The saturation field of the Kondo lattice model on a two-dimensional net with four-rings, hexagons and three sites per cell

Spin-½ electrons move on an infinite two-dimensional lattice with sites A, B and C in each cell. Each site i also has a localized spin ½, labelled i′. Each cell's bonds, with the far end's cell offset in brackets, are of two types:
  α: A–C, B–C, A–C(0,1), C–B(0,1)
  β: A–B(1,1)
Coordination numbers are 3 for A and B, and 4 for C.

  H = −Σ_bonds t T_ij + Σ_sites J_K S_i·S_i′,

with T_ij = Σ_σ (c†_iσ c_jσ + h.c.) and S_i the spin at i. Here t = 1 and J_K = 4. There is n = 1 electron per site. A field adds −ω times the total Sᶻ. What is the least ω = ω_c at which the state with all spins up is a ground state?

Bounds are rounded outwards (lower ones down, upper ones up), and Lanczos's values of Δ up. Percentages come from the printed bounds.

A lower bound on ω_c. The polarized state cannot hop, and is an eigenstate of H with energy 1 per site. If one flipped spin changes H by Δ, a dilute gas of them wins for ω < −Δ. Apply −2 S⁻_A + S⁻_A′ − 2 S⁻_B + S⁻_B′ + 3 S⁻_C − S⁻_C′, summed over the cells R with phase exp(ik·R) at k = (π, 0). Lanczos's recursion from this state has the diagonal elements −3.4, −1393/1705, ≈−2.9587, ≈−1.2855, ≈−2.5341 and squared couplings 13.64, ≈13.460, ≈9.4840, ≈13.502. Numbers marked ≈ are rounded from exact fractions, which the later steps use. Two vectors give Δ ≤ −6.0210, and further ones −7.3443, −7.8297 and −8.1327.
A larger basis has every configuration, up to translation, that H reaches in a few steps from a flip within one site. With 156 of them, the lowest Δ is about −7.781 at k = (0, 0), −7.395 at (0, π/2), −6.404 at (0, π), −7.593 at (2π/3, 2π/3), −8.357 at (π, 0), −7.962 at (π, π/2) and −6.869 at (π, π). At k = (π, 0) the proved bounds are:
steps | configurations | ω_c is at least
1 | 16 | 6.2020
2 | 36 | 7.3917
3 | 66 | 7.8944
4 | 106 | 8.1837
6 | 216 | 8.4529
9 | 456 | 8.6009
12 | 786 | 8.6596
The flip can also fall apart. A hole at k = (π, 0) changes H by at most −4.3722, and a distant down electron at k = (0, 0) by at most −4.3722, so ω_c ≥ 8.7444, which is better.

An upper bound. Spread the terms of one cell of H − ωSᶻ over equivalent places in a cluster operator h, or in several (I, II, …). The whole is then a positive sum of symmetric copies of these, so if all spins up is lowest in each, it is an exact ground state. The table has the least ω for which this was proved, with each type of term's total shared equally and with the shares optimized. In equal sharing, each of several clusters counts once for every symmetric copy that it has per cell. The equivalent sites are A ~ B. Sites are named by position, so B10 is site B of cell (1,0).
row | sites | bonds | equal weights | optimized | excess over 8.7444 | seconds
(a) | A00 B11; A00 C00 | 1β; 1α | 9.212 | 9.029 | 3.3% | 0.2
(b) | A00 C00 B11 | 1α 1β | 10.474 | 8.950 | 2.4% | 0.2
(c) | A00 C00 C01 B11 | 2α 1β | 10.404 | 8.893 | 1.7% | 0.8

Row (a), with sites numbered from 1 as listed, has bonds β 12 in I and α 12 in II. At ω = 9.03, take
  h on I = −T_12 − 4.001(Sᶻ_1 + Sᶻ_2)/2 − 0.001(Sᶻ_1′ + Sᶻ_2′)/2.
  h on II = −4 T_12 + 8 S_1·S_1′ + 4 S_2·S_2′ − 14.059 Sᶻ_1 − 18.059 Sᶻ_1′ − 9.03 Sᶻ_2 − 9.03 Sᶻ_2′.
All spins up has −2.001 and −22.089. With Sᶻ lower by ½, 1, 3/2, … the lowest levels exceed that by about 0.0003, 0.0005, 0.0008, 0.001, 0.001, 0.002, 2.00, 4.00 on I; 0.20, 0.002, 6.99, 8.86, 17.60, 24.35, 38.54, 50.18 on II. So ω_c ≤ 9.03. The table's 9.029 has a separate certificate, not shown, with less rounded coefficients.

Row (b) has bonds α 12, β 13. At ω = 8.96, take
  h = −4 T_12 − T_13 + 8 S_1·S_1′ + 4 S_2·S_2′ − 16.102 Sᶻ_1 − 1.818 Sᶻ_3 − 17.91 Sᶻ_1′ − 0.01 Sᶻ_3′ − 8.96 Sᶻ_2 − 8.96 Sᶻ_2′.
All spins up has −23.88. The levels exceed that by about 0.10, 0.01, 0.11, 0.02, 1.21, 2.35, 9.32, 11.61, 20.60, 26.85, 41.32, 53.76. So ω_c ≤ 8.96. The table's 8.950 has a separate certificate.

Row (c) has bonds α 12 13, β 14. At ω = 8.9, take
  h = −4(T_12 + T_13)/2 − T_14 + 7.513 S_1·S_1′ + 0.487 S_4·S_4′ + 4(S_2·S_2′ + S_3·S_3′)/2 − 15.621 Sᶻ_1 − 2.179 Sᶻ_4 − 16.704 Sᶻ_1′ − 1.096 Sᶻ_4′ − 8.9(Sᶻ_2 + Sᶻ_3)/2 − 8.9(Sᶻ_2′ + Sᶻ_3′)/2.
All spins up has −23.7. The levels exceed that by about 0.05, 0.005, 0.88, 0.91, 2.20, 3.42, 4.77, 5.96, 9.27, 11.30, 14.69, 17.45, 24.49, 28.92, 42.61, 53.40. So ω_c ≤ 8.9. The table's 8.893 has a separate certificate.

Row (c) is best, and equal weights reach only 9.212. Result: 8.7444 ≤ ω_c ≤ 8.893. So no larger complex can lie more than 0.1486 per flip below the best of the trial states. The upper bound comes from the separate certificate for row (c).